Choosing moments to bound the energy of a seven-site cluster with 12 bonds in the attractive Hubbard model

The seven sites have one orbital each, and the 12 bonds are 1–2–3–4–5–6, 1–4, 1–5, 2–5, 3–5, 3–6, 4–7 and 5–7. The Hamiltonian is H = −t Σ hᵢⱼ + U Σ nᵢ↑nᵢ↓, where hᵢⱼ = Σσ (c†ᵢσ cⱼσ + h.c.) hops along a bond. Here t = −1 and U = −6, so energies are in units of |t|.

E₀ is the lowest energy of this finite lattice model with seven electrons. Which of nine families of constraints raise a lower bound on it most?

Bounds are rounded outwards (lower ones down, upper ones up). Unless stated otherwise, gaps and percentages come from the printed numbers.

The one-electron levels are −2.247, −1.819, −0.555, −0.510, 0.574, 0.802 and 3.755, so seven free electrons leave an open shell, with one in the orbital at −0.510, at a total of −9.75. With the interaction, the best determinant found gives E₀ ≤ −22.791, and a Lanczos vector of spin 1/2 over 1225 determinants gives E₀ ≤ −23.486. Their difference, 0.695, serves as the correlation energy.

A ground state chosen with total Sᶻ = ½ makes the matrix ⟨A†B⟩ positive semidefinite for A, B in any list of operators, and has ⟨A†(Σnᵢ − 7)⟩ = ⟨A†(Sᶻ − ½)⟩ = 0, so the least ⟨H⟩ under these conditions is a lower bound. The first list has 1, cᵢσ, nᵢ, nᵢ↑nᵢ↓, cᵢ↑cᵢ↓, the spins Sᵢ and their adjoints. Averaging over the symmetry (1↔2, 3↔4, 6↔7) leaves 159 unknown moments, and the bound is −27.752, which up to rounding is the free value plus U for three pairs. No state has the optimal moments found. They make site 1 empty, single and double with probabilities p₀ = 0.477, p₁ = 0.013 and p₂ = 0.510, for which Cauchy–Schwarz limits √(⟨h₁₂⟩² + ⟨h₁₄⟩² + ⟨h₁₅⟩²) to √(8p₁)(√p₀ + √p₂) = 0.45, yet they have √(1.503² + 0.476² + 0.672²) = 1.71.

At site 1 the equations of motion are
  [c₁↑, H] = c₂↑ + c₄↑ + c₅↑ − 6n₁↓c₁↑,
  [n₁↓c₁↑, H] = −6n₁↓c₁↑ + (n₁↓c₂↑ − S⁻₁c₂↓ + c†₂↓c₁↑c₁↓) + (n₁↓c₄↑ − S⁻₁c₄↓ + c†₄↓c₁↑c₁↓) + (n₁↓c₅↑ − S⁻₁c₅↓ + c†₅↓c₁↑c₁↓).
They suggest some of these nine candidates, each taken together with adjoints, spin-rotated images and i ↔ j:
- Hubbard operators: nᵢ↓cᵢ↑ on the 7 sites
- bond hops: c†ᵢσ cⱼσ′ on the 12 bonds
- spin-dressed electrons: Sᶻᵢcⱼ↑ + S⁻ᵢcⱼ↓ on the 12 bonds
- charge-dressed electrons: nᵢcⱼ↑ on the 12 bonds
- pair-dressed holes: c†ⱼ↓cᵢ↑cᵢ↓ on the 12 bonds
- spin twists: Sᵢ×Sⱼ on the 12 bonds
- distant pair dressings: c†ₖ↓cᵢ↑cᵢ↓ on the 9 pairs i, k two bonds apart
- three-site density matrices: ρ ⪰ 0 on the 23 connected triples
- stationarity conditions: ⟨[H, A†B]⟩ = 0, true of any eigenstate, for A and B of the form cᵢ↑ or nᵢ↓cᵢ↑

Each round tries every candidate left. The table gives the share of the remaining gap that it closes, and the best is kept. A row ends when its family is kept, and too large means over 3500 moments. We stop after six rounds. Figures for sets whose bounds aren't printed use unrounded values.

candidate | round 1 | round 2 | round 3 | round 4 | round 5 | round 6
Hubbard operators | 69%
bond hops | 59% | 10% | 5% | 4% | 1% | 1%
spin-dressed electrons | 35% | 14% | 10% | 13% | 15% | too large
charge-dressed electrons | 6% | 31% | 15% | 29%
pair-dressed holes | 0% | 24% | 22%
spin twists | 0% | 0% | <0.1% | 0.1% | <0.1% | <0.1%
distant pair dressings | 0% | 16% | 8% | 10% | 16%
three-site density matrices | 63% | 45%
stationarity conditions | 0% | 1% | 5% | 6% | 4% | 3%

round | added | moments | largest block | seconds for the kept set | E₀ ≥ | gap/correlation energy
1 | Hubbard operators | 225 | 11 | 0.06 | −24.818 | 192%
2 | three-site density matrices | 2163 | 11 | 5.9 | −24.213 | 105%
3 | pair-dressed holes | 2323 | 20 | 6.9 | −24.055 | 82%
4 | charge-dressed electrons | 2677 | 31 | 10 | −23.891 | 58%
5 | distant pair dressings | 3293 | 40 | 21 | −23.827 | 49%
6 | stationarity conditions | 3313 | 40 | 22 | −23.817 | 48%

The pair-dressed holes work together with the Hubbard operators: they raise the bound by under 0.001 in round 1, but by 0.322 in round 2. Once the Hubbard operators are in, the gain from three-site density matrices falls from 2.691 to 0.605. Leaving one family out of the final set multiplies its gap by 2.7 (Hubbard operators), 1.25 (three-site density matrices), 1.52 (pair-dressed holes), 1.45 (charge-dressed electrons), 1.18 (distant pair dressings) and 1.03 (stationarity conditions).

Here are some uncertified moments of the optima found, beside the symmetry-averaged trial state's. Spin correlations are left out where the energy needn't fix them yet.

moment | round 1 | round 2 | round 6 | trial state
⟨n₁⟩ | 0.953 | 0.915 | 0.902 | 0.799
⟨n₃⟩ | 1.068 | 1.132 | 1.164 | 1.399
⟨n₅⟩ | 1.360 | 1.376 | 1.418 | 1.522
⟨n₆⟩ | 0.799 | 0.765 | 0.724 | 0.541
⟨n₁↑n₁↓⟩ | 0.376 | 0.348 | 0.337 | 0.257
⟨n₃↑n₃↓⟩ | 0.423 | 0.439 | 0.454 | 0.579
⟨n₅↑n₅↓⟩ | 0.549 | 0.546 | 0.571 | 0.627
⟨n₆↑n₆↓⟩ | 0.314 | 0.294 | 0.275 | 0.181
⟨h₁₂⟩ | −0.831 | −0.713 | −0.743 | −0.581
⟨h₁₄⟩ | −0.687 | −0.653 | −0.640 | −0.730
⟨h₁₅⟩ | −0.591 | −0.604 | −0.542 | −0.557
⟨h₃₄⟩ | −0.518 | −0.575 | −0.445 | −0.218
⟨h₃₅⟩ | −0.560 | −0.609 | −0.602 | −0.670
⟨S₁·S₂⟩ | – | −0.022 | −0.025 | −0.009
⟨S₁·S₄⟩ | – | −0.020 | −0.017 | −0.025
⟨S₁·S₅⟩ | – | −0.016 | −0.014 | −0.017
⟨S₃·S₄⟩ | – | −0.008 | −0.005 | −0.003

The mean occupations per one-electron orbital, each rounded on its own, are:

level | round 1 | round 2 | round 6 | trial state
−2.247 | 1.901 | 1.868 | 1.816 | 1.786
−1.819 | 1.844 | 1.806 | 1.774 | 1.774
−0.555 | 1.199 | 1.204 | 1.197 | 0.934
−0.510 | 1.235 | 1.277 | 1.329 | 1.693
0.574 | 0.461 | 0.382 | 0.376 | 0.311
0.802 | 0.294 | 0.377 | 0.362 | 0.326
3.755 | 0.066 | 0.086 | 0.146 | 0.176

With the multipliers checked in interval arithmetic, the families kept give −23.817 ≤ E₀ ≤ −23.486. For other values of U, here is the bracket with the first list and Hubbard operators, and the share of it that one more family closes. Families that would need 1800 moments or more in the original model are left out.

U | −8 | −2 | 1 | 2 | 4 | 8 | 16
E₀ ≤ | −28.939 | −13.692 | −8.149 | −6.783 | −4.733 | −2.735 | −1.502
E₀ ≥ | −30.439 | −14.230 | −8.357 | −7.313 | −5.835 | −4.123 | −2.507
bond hops | 8% | 18% | 22% | 16% | 11% | 12% | 12%
spin-dressed electrons | 12% | 24% | 60% | 59% | 60% | 67% | 79%
charge-dressed electrons | 31% | 36% | 29% | 19% | 13% | 12% | 11%
pair-dressed holes | 25% | 27% | 28% | 15% | 7% | 5% | 4%
spin twists | 0% | 0% | 0% | 0% | 0% | 0% | 0%
distant pair dressings | 16% | 18% | 11% | 6% | 2% | 1% | 0.2%
stationarity conditions | 2% | 0.5% | 0.3% | 0.1% | 0.2% | 0.3% | 0.3%